Choosing N-representability conditions beyond P, Q and G: the valence electrons of KSi at 5.50 Å

KSi, with its nuclei 5.50 Å apart along z. We keep 5 electrons in 8 localized ROHF/def2-TZVP orbitals of the quartet, and freeze the other 28. Filled in the mean field: 1 = s(Si). Half filled: 2 = s(K), 3 = px(Si), 4 = py(Si). Empty: 5 = pz(K), 6 = px(K), 7 = py(K), 8 = pz(Si).

H = Σ h_pq E_pq + ½ Σ (pq|rs)(E_pq E_rs − δ_qr E_ps), where E_pq = a_p†a_q + b_p†b_q, and a and b annihilate up and down electrons. Our bounds are for this finite model, defined by these rounded integrals, with h_pq = h_qp, (pq|rs) = (qp|rs) = (rs|pq) and all others zero. Repulsion integrals under 2 were replaced by their mean field. All energies are in millihartree.
h11 = −1695, h22 = −638, h33 = −1333, h44 = −1333, h55 = −480, h66 = −445, h77 = −445, h88 = −1284, h12 = 20, h15 = 43, h18 = 27, h25 = −112, h28 = 235, h36 = 27, h47 = 27, h58 = −7
(11|11) = 409, (11|22) = 127, (11|33) = 361, (11|44) = 361, (11|55) = 103, (11|66) = 91, (11|77) = 91, (11|88) = 351, (22|22) = 167, (22|33) = 121, (22|44) = 121, (22|55) = 160, (22|66) = 159, (22|77) = 159, (22|88) = 134, (33|33) = 353, (33|44) = 313, (33|55) = 100, (33|66) = 91, (33|77) = 90, (33|88) = 304, (44|44) = 353, (44|55) = 100, (44|66) = 90, (44|77) = 91, (44|88) = 304, (55|55) = 180, (55|66) = 154, (55|77) = 154, (55|88) = 110, (66|66) = 178, (66|77) = 155, (66|88) = 100, (77|77) = 178, (77|88) = 100, (88|88) = 332
(12|12) = 7, (13|13) = 77, (14|14) = 77, (15|15) = 2, (18|18) = 75, (23|23) = 2, (24|24) = 2, (25|25) = 36, (26|26) = 32, (27|27) = 32, (28|28) = 27, (34|34) = 20, (38|38) = 19, (48|48) = 19, (56|56) = 12, (57|57) = 12, (58|58) = 3, (67|67) = 12, (68|68) = 4, (78|78) = 4
(11|12) = −10, (11|15) = −17, (11|18) = −5, (11|25) = 29, (11|28) = −73, (11|36) = −11, (11|47) = −11, (11|58) = 9, (22|12) = 5, (22|18) = −12, (22|25) = 12, (22|28) = 12, (22|58) = 3, (33|12) = −8, (33|15) = −13, (33|18) = −4, (33|25) = 28, (33|28) = −61, (33|36) = −10, (33|47) = −9, (33|58) = 7, (44|12) = −8, (44|15) = −13, (44|18) = −4, (44|25) = 28, (44|28) = −61, (44|36) = −9, (44|47) = −10, (44|58) = 7, (55|12) = 6, (55|18) = −13, (55|25) = −9, (55|28) = 16, (55|58) = −2, (66|12) = 4, (66|18) = −9, (66|28) = 22, (66|36) = 2, (66|47) = 2, (77|12) = 4, (77|18) = −9, (77|28) = 22, (77|36) = 2, (77|47) = 2, (88|12) = −6, (88|15) = −12, (88|18) = −6, (88|25) = 28, (88|28) = −65, (88|36) = −8, (88|47) = −8, (88|58) = 8
(12|18) = −22, (12|25) = 3, (12|28) = 3, (13|16) = −4, (13|23) = −2, (13|26) = 4, (13|35) = −2, (13|56) = 2, (14|17) = −4, (14|24) = −2, (14|27) = 4, (14|45) = −2, (14|57) = 2, (15|28) = 4, (18|25) = −6, (18|28) = −2, (18|58) = −3, (23|38) = −6, (24|48) = −6, (25|28) = −6, (25|58) = 7, (26|56) = −3, (26|68) = 11, (27|57) = −3, (27|78) = 11, (28|36) = 3, (28|47) = 3

How cheaply can we bound the energy E of the lowest quartet to within 0.7? The variational 2-RDM (two-electron reduced density matrix) lower bound, or bootstrap, is a semidefinite program. Its unknowns are the one- and two-body moments (expectation values), and it minimizes ⟨H⟩ under conditions that the true state meets. The moments that it finds, the minimizer, need not be those of any state. They can be taken real, and averaged over spin rotations and the changes of orbitals' signs that leave H unchanged. For an open shell, averaging over rotations makes the program smaller but the bound weaker. We start with the sum rules ⟨N⟩ = 5, ⟨E_pq N⟩ = 5⟨E_pq⟩ and ⟨S²⟩ = 15/4, and with ⟨O†O⟩ ≥ 0 for every O that removes two electrons (the P condition), adds two (Q) or moves one (G). At each step we try further conditions, going on to larger ones, up to a limit, if none gains much. We shortlist them by their results, and from that list keep the cheapest that meets the target, or else the cheapest that gains at least half as much as the best.

For orbital 1, say, α1 = a1†a1, β1 = b1†b1, α1′ = 1 − α1, n1 = E11, m1 = 2 − n1, q1 = n1 − 1, S1 is its spin, and z1 and s1 project on zero and single occupation. A configuration lists the number of electrons in each orbital. The upper bound comes from a truncated configuration-interaction (CI) trial state, here CI in the configurations 21110000, 01110002, 02110001, 20010101, 20100011, 20111000, 10111001 and 11110001, at −4227.55. Its main configurations, with their weights rounded down, are 21110000 98.0%, 01110002 1.4%, 02110001 0.14%, 10111001 0.08%, 20010101 0.07%, 20100011 0.07%. We build several such states with the help of full CI, which is affordable here, and pick one with a small error. Full CI also guides the search, by showing how much is left to gain. Numbers are computed in floating point unless they are called proved. Proved bounds are rounded outwards. Unproved energies and gains can be off by 1 in their last digit, as we round them so that they add up. Working uses the printed numbers, an expectation value given without working uses the unrounded moments, and a 0 may be a small number rounded.

Step 1. P, Q and G give −4234.47, which leaves a gap of 6.92. We show a few of the moments, rounded, in units of 10⁻⁴. We mostly pick ones that differ a lot from the trial state's, or that a test below depends on.
moment | meaning | trial state | minimizer
n8 | electrons in pz(Si) | 330 | 1476
z1 | s(Si) empty | 158 | 398
S1·S3 | spin correlation of s(Si) and px(Si) | 2 | 195
S2·S8 | spin correlation of s(K) and pz(Si) | −2 | −320
S3·S8 | spin correlation of px(Si) and pz(Si) | 7 | 291
S4·S8 | spin correlation of py(Si) and pz(Si) | 7 | 291
E82 | an electron from s(K) to pz(Si) | −46 | −488
Against the trial state, the minimizer changes the terms of H that move no electrons by +16.7. Among the others, it saves most on moving an electron from s(K) to pz(Si) (−8.7), then a pair from s(Si) to pz(Si) (−6.8).

To find the numbered tests, we scan thousands of simple inequalities at the minimizer, and pick a few that it breaks, favouring short ones with a large estimated gain.

(1) Let T = S3 + S4, the spin of px(Si) and py(Si), and R = S − T. They must couple to spin 3/2, so T·S = ½(S² + T² − R²) is 0 if T² = 0, and otherwise has these ranges: T² = ¾, −¾ to 5/4; T² = 2, −3/2 to 5/2. So 1 + 2 T² − 2 T·S ≥ 0.
⟨T·R⟩ = ⟨S1·S3 + S2·S3 + S3·S5 + S3·S6 + S3·S7 + S3·S8 + S1·S4 + S2·S4 + S4·S5 + S4·S6 + S4·S7 + S4·S8⟩ = 195 + 2340 + (−10) + (−5) + 10 + 291 + 195 + 2340 + (−10) + 10 + (−5) + 291 = 5642
With T·S = T² + T·R, ⟨1 + 2 T² − 2 T·S⟩ = ⟨1 − 2 T·R⟩ = 10000 − 2(5642) = −1284, which is impossible. The trial state gives 1.9.

(2) While s(Si) holds one electron, the other orbitals have spin 1 or 2, to make 3/2 in all. Then S1·S = ½(S² + S1² − (S − S1)²) is 5/4 or −¾. So S1·S ≤ (5/4) s1.
⟨S1·S⟩ = ⟨¾ s1 + S1·S2 + S1·S3 + S1·S4 + S1·S5 + S1·S6 + S1·S7 + S1·S8⟩ = ¾(21) + 104 + 195 + 195 + (−12) + (−1) + (−1) + 18 ≈ 514
⟨(5/4) s1 − S1·S⟩ = (5/4)(21) − 514 ≈ −488, which is impossible. The trial state gives 10.7.

(3) An odd number of electrons in py(Si) leaves a net spin. With Y = q4 and T = 2 S1 − S4, Y + 2Tz is odd, so its square is at least 1, and averaging over rotations gives 3Y² + 4T² ≥ 3.
⟨Y²⟩ = ⟨1 − s4⟩ = 10000 − 9511 = 489
⟨T²⟩ = ⟨3 s1 + ¾ s4 − 4 S1·S4⟩ = 3(21) + ¾(9511) − 4(195) ≈ 6416
⟨3Y² + 4T² − 3⟩ = 3(489) + 4(6416) − 30000 = −2869, which is impossible. The trial state gives 122.

Erdahl's T1 condition is ⟨O†O + OO†⟩ ≥ 0 for any sum O of products of three annihilators. The three-body terms cancel. T2 is like T1, but for products of a creator followed by two annihilators. Braces limit O to some orbitals. Doublet or quartet limits O to that spin. We can ask that a few orbitals have a positive reduced density matrix, with only the electron numbers and spins that the other orbitals can complete. Its higher moments are new unknowns, shared with any other condition on those orbitals.
A condition's cost is its number of Lagrange multipliers: one for an equation or inequality, and r(r + 1)/2 for each spin block with r rows, which makes 6304 for P, Q and G. Its least eigenvalue is that of its matrix at the current minimizer, in the moments' units, with a row for each distinct product of operators. Its gain is the rise in the bound when we add it and solve again. A density matrix has a row for each allowed state. Higher moments are chosen to make the least eigenvalue as large as possible, even where kept conditions share them.
To search for good orbitals for a type of condition, we estimate the gains of many choices, solve with up to three of the most promising, and list the best. Other candidates may just take the orbitals of a numbered test. In all we solve with 15 conditions, and list 11.
condition | cost | least eigenvalue | gain
(2) alone | 1 | – | 0.91
(1) alone | 1 | – | 0.50
(3) alone | 1 | – | 1.95
(2) for every choice of orbitals | 8 | – | 2.52
(1) for every choice of orbitals | 28 | – | 0.50
(3) for every choice of orbitals | 56 | – | 2.38
quartet T1 on {1,2,4,5,7,8} | 210 | −7.8 | 0.00
density matrices of {1,3,4}, {1,4,5} and {1,4,6} | 231 | −31 | 4.49
quartet T2 on {1,2,5,8} | 300 | −25 | 0.16
T2 on {1,3,4} | 423 | −259 | 4.06
T1 on {1,2,3,4,8} | 875 | −223 | 2.45
We keep (2) for every choice of orbitals, and the gap falls to 4.40.

Step 2.
moment | meaning | trial state | minimizer
n8 | electrons in pz(Si) | 330 | 2133
z1 | s(Si) empty | 158 | 305
S1·S3 | spin correlation of s(Si) and px(Si) | 2 | 153
S2·S8 | spin correlation of s(K) and pz(Si) | −2 | 459
E31² | a pair from s(Si) to px(Si) | 0 | −354

(4) The spin of px(Si) can couple to s(Si) only while that holds one electron, and S1·S3 is −¾ in a singlet and ¼ in a triplet. So S1·S3 ≤ ¼ s1.
⟨¼ s1 − S1·S3⟩ = ¼(57) − 153 ≈ −139, which is impossible. The trial state gives 1.3.

(5) The spin of s(Si) can't pair fully with s(K) and pz(K) at once. They have spin j ≤ 1, and its product with a spin ½ is at least −(j + 1)/2. So S1·(S2 + S5) ≥ −s1.
⟨s1 + S1·S2 + S1·S5⟩ = 57 + (−254) + (−23) = −220, which is impossible. The trial state gives 6.3.

We solve with 13 conditions, and list 9.
condition | cost | least eigenvalue | gain
(4) alone | 1 | – | 0.99
(4) for every choice of orbitals | 56 | – | 2.21
density matrix of {1,2,5} | 77 | −9.9 | 1.02
density matrices of {1,3,4}, {1,4,5} and {1,4,6} | 231 | −23 | 2.59
density matrices of {1,3,4}, {1,3,5} and {1,3,6} | 231 | −23 | 2.60
quartet T2 on {1,2,5,8} | 300 | −180 | 1.33
T2 on {1,3,4} | 423 | −182 | 2.13
quartet T1 on {1,2,3,4,5,6,7} | 630 | 84 | 0.00
T1 on {1,2,3,4,8} | 875 | −134 | 1.73
The last addition has raised the gain of quartet T2 on {1,2,5,8} from 0.16 to 1.33. We keep (4) for every choice of orbitals, and the gap falls to 2.19.

Step 3.
moment | meaning | trial state | minimizer
n8 | electrons in pz(Si) | 330 | 1467
s3 | px(Si) singly occupied | 9992 | 9448
z1 | s(Si) empty | 158 | 216
E82 | an electron from s(K) to pz(Si) | −46 | −131
E41E54 | electrons from s(Si) to py(Si) and from py(Si) to pz(K) | 0 | 583

(6) This tests the amplitude for moving an electron from s(Si) to pz(K) with the T2 operators u = b1†a1a5, v = b1†a1a2 and w = b4†a1a4, writing (u,v) for ⟨u†v + vu†⟩.
(u,u) = ⟨α1β1′α5 + α1′β1α5′⟩ = ⟨½ m1 − z1 + ⅔ S1·S5⟩ = ½(446) − 216 + ⅔(−10) ≈ 0.3
(v,v) = ⟨α1β1′α2 + α1′β1α2′⟩ = ⟨½ m1 − z1 + ⅔ S1·S2⟩ = ½(446) − 216 + ⅔(4) ≈ 9.7
(w,w) = ⟨α1α4β4′ + α1′α4′β4⟩ = ⟨½ s4 + ⅔ S1·S4⟩ = ½(9448) + ⅔(4) ≈ 4727
(u,v) = ⟨−a5†a2α1′ + a5†a2β1′⟩ = ⟨⅙ E52m1 − ⅓ E51E12⟩ = ⅙(38) − ⅓(44) ≈ −8.3
(u,w) = ⟨−a5†b4†b1a4⟩ = ⟨−⅙ E51 − ⅙ E51q4 − ⅓ E41E54⟩ = −⅙(46) − ⅙(28) − ⅓(583) ≈ −207
(v,w) = ⟨−a2†b4†b1a4⟩ = ⟨−⅙ E21 − ⅙ E21q4 − ⅓ E41E24⟩ = −⅙(186) − ⅙(27) − ⅓(171) = −92.5
For O = 20u + 11v + w, (O,O) = 400(0.3) + 121(9.7) + 4727 + 440(−8.3) + 40(−207) + 22(−92.5) ≈ −7946, which is impossible. The trial state gives 5906. Mixing in 7946/13852 ≈ 57% of the trial state would repair it, so alone it can close at most that much of the gap.

We solve with 11 conditions, and list 7.
condition | cost | least eigenvalue | gain
(6) alone | 1 | – | 0.05
quartet T2 on {1,2,8} | 45 | −15 | 0.03
density matrices of {1,2,4} and {1,2,8} | 154 | −10 | 0.64
density matrices of {1,3,4}, {1,3,5} and {1,3,6} | 231 | −3.5 | 0.41
T2 on {1,2,8} | 423 | −52 | 0.18
quartet T1 on {1,2,3,4,5,6,7} | 630 | 84 | 0.00
T1 on {1,2,3,4,8} | 875 | −92 | 0.88
We keep the density matrices of {1,2,4} and {1,2,8}, and the gap falls to 1.55.

Step 4.
moment | meaning | trial state | minimizer
q3 | excess electrons in px(Si) | −8 | −533
s3 | px(Si) singly occupied | 9992 | 9464
z1 | s(Si) empty | 158 | 191
E31² | a pair from s(Si) to px(Si) | 0 | −232
E31E23 | electrons from s(Si) to px(Si) and from px(Si) to s(K) | −7 | 132
Against the trial state, the minimizer changes the terms of H that move no electrons by +4.33. Among the others, it saves most on moving a pair from s(Si) to px(Si) (−1.79), then an electron from s(K) to pz(Si) (−1.27), then an electron from pz(K) to pz(Si) (−0.73).

(7) This tests the amplitude for moving an electron from s(Si) to s(K) with the T2 operators u = b1†a1b3, v = a2†a1a3 and w = b2†a1b3.
(u,u) = ⟨α1β1′β3 + α1′β1β3′⟩ = ⟨½ m1 − z1 − ⅔ S1·S3⟩ = 6
(v,v) = ⟨α1α2′α3 + α1′α2α3′⟩ = ⟨¼ − ¼ q2 + ¼ q3 + ¼ m1q2 − ¼ m1q3 − ¼ q2q3 − ⅓ S1·S2 + ⅓ S1·S3 − ⅓ S2·S3⟩ = 1606
(w,w) = ⟨α1β2′β3 + α1′β2β3′⟩ = ⟨¼ − ¼ q2 + ¼ q3 + ¼ m1q2 − ¼ m1q3 − ¼ q2q3 + ⅓ S1·S2 − ⅓ S1·S3 − ⅓ S2·S3⟩ = 1600
(u,v) = ⟨a2†b3†b1a3⟩ = ⟨⅙ E21 + ⅙ E21q3 + ⅓ E31E23⟩ = 70
(u,w) = ⟨b2†b1α1′ − b2†b1β3⟩ = ⟨−⅙ E21 + ½ E21m1 − ⅙ E21q3 + ⅙ E31E23⟩ = 5
(v,w) = ⟨a2†b3†b2a3⟩ = ⟨−⅔ S2·S3⟩ = −1550
For O = 3u − v − w, (O,O) = 9(6) + 1606 + 1600 − 6(70) − 6(5) + 2(−1550) = −290, which is impossible. The trial state gives 77.

Three sets in braces give the orbitals for each of O's three factors.
We solve with 11 conditions, and list 7.
condition | cost | least eigenvalue | gain
(7) with any coefficients | 6 | −30 | 0.02
T2 on {1,2}†{1}{3} | 13 | −42 | 0.03
density matrices of {1,2,3} and {1,4,5} | 154 | −6.7 | 0.23
quartet T1 on {1,2,3,4,5,6} | 210 | 90 | 0.00
quartet T2 on {1,2,5,8} | 300 | −9.8 | 0.04
T2 on {1,2,3} | 423 | −60 | 0.03
T1 on {1,2,3,4,8} | 875 | −70 | 0.46
We keep the density matrices of {1,2,3} and {1,4,5}, and the gap falls to 1.32.

Step 5.
moment | meaning | trial state | minimizer
n8 | electrons in pz(Si) | 330 | 527
s3 | px(Si) singly occupied | 9992 | 9904
s4 | py(Si) singly occupied | 9992 | 9898
E82 | an electron from s(K) to pz(Si) | −46 | 2
E85 | an electron from pz(K) to pz(Si) | 0 | −66

We solve with 9 conditions, and list 5.
condition | cost | least eigenvalue | gain
T2 on {1,2} | 39 | 11 | 0.00
quartet T2 on {1,2,3} | 45 | 11 | 0.00
density matrices of {1,3,5} and {1,3,8} | 154 | −2.9 | 0.08
quartet T1 on {1,2,3,4,5,7,8} | 630 | −1.4 | 0.00
T1 on {1,2,3,4,8} | 875 | −61 | 0.35
We keep T1 on {1,2,3,4,8}, and the gap falls to 0.97.

Step 6.
moment | meaning | trial state | minimizer
n8 | electrons in pz(Si) | 330 | 604
q4 | excess electrons in py(Si) | −8 | −169
s4 | py(Si) singly occupied | 9992 | 9819
E82 | an electron from s(K) to pz(Si) | −46 | 12
E41² | a pair from s(Si) to py(Si) | 0 | −64

T2′ extends T2 by letting each of its two squares add its own single annihilators, on any of the same orbitals, to O.
We solve with 29 conditions, and list 12. From a long list like this one we also drop some at random, but never the best of all.
condition | cost | least eigenvalue | gain
T2 on {1,2} | 39 | 5.9 | 0.00
quartet T2 on {1,2,5} | 45 | −0.91 | 0.00
density matrices of {1,3,5} and {1,3,8} | 154 | −0.69 | 0.04
quartet T1 on {1,2,3,4,5,6,7} | 630 | 83 | 0.00
T1 on {1,2,3,5,8} | 875 | −10 | 0.03
quartet T2 on {1,2,3,5,6,8}†{1,3,5,8}{2,3,5,8} | 1830 | −6.9 | 0.03
T1 on {1,5}{1,3,4,8}{1,2,3,4,6,8} | 1987 | −9.5 | 0.04
T2′ on {1,2,5,8} | 2928 | −17 | 0.13
T1 on {1,2,3,4,5,7,8} | 6958 | −14 | 0.07
T1 on {1,2,3,4,8}{1,3,4,5,8}{1,2,3,4,6,7,8} | 10186 | −16 | 0.12
all of T1 | 15792 | −16 | 0.13
T2′ on {1,2,3,5,6,7,8}†{1,4,5,8}{1,2,3,4,5} | 32112 | −17 | 0.31
We keep T2′ on {1,2,3,5,6,7,8}†{1,4,5,8}{1,2,3,4,5}, and the gap falls to 0.66.

These six additions cost 33359, and meet the target. Leaving out each addition in turn would lose 0.00, 0.00, 0.04, 0.00, 0.26 and 0.31. So the density matrices of {1,2,3} and {1,4,5}, the costliest that the target can spare, could now be dropped, which would save 154 and leave a gap of 0.66. For comparison, P, Q and G would leave 3.68 with all of T1 at a cost of 15792, or 1.04 with all of T2′ at a cost of 164856.

For the member of the multiplet with Sz = S, which S₊ annihilates, instead of the average over rotations, P, Q and G alone would cost 18200 and leave an energy gap of 0.43.

For the conditions that we kept, the Lagrange multipliers write H as a constant plus terms with nonnegative expectation values (a sum-of-squares certificate, too long to print). Rounding them and the trial state, checking in exact arithmetic and rounding the result outwards proves −4228.22 ≤ E ≤ −4227.55.
Evaluating the certificate in the trial state shows where the remaining gap is, rounded so as to add up: 0.06 in P, 0.09 in Q, 0.23 in G, 0.01 in the density matrices of {1,2,4} and {1,2,8}, 0.01 in the density matrices of {1,2,3} and {1,4,5}, 0.01 in T1 on {1,2,3,4,8} and 0.25 in T2′ on {1,2,3,5,6,7,8}†{1,4,5,8}{1,2,3,4,5}. The other conditions have under 0.01 each. Full CI gives −4227.91, so 0.36 of the gap is the trial state's own error.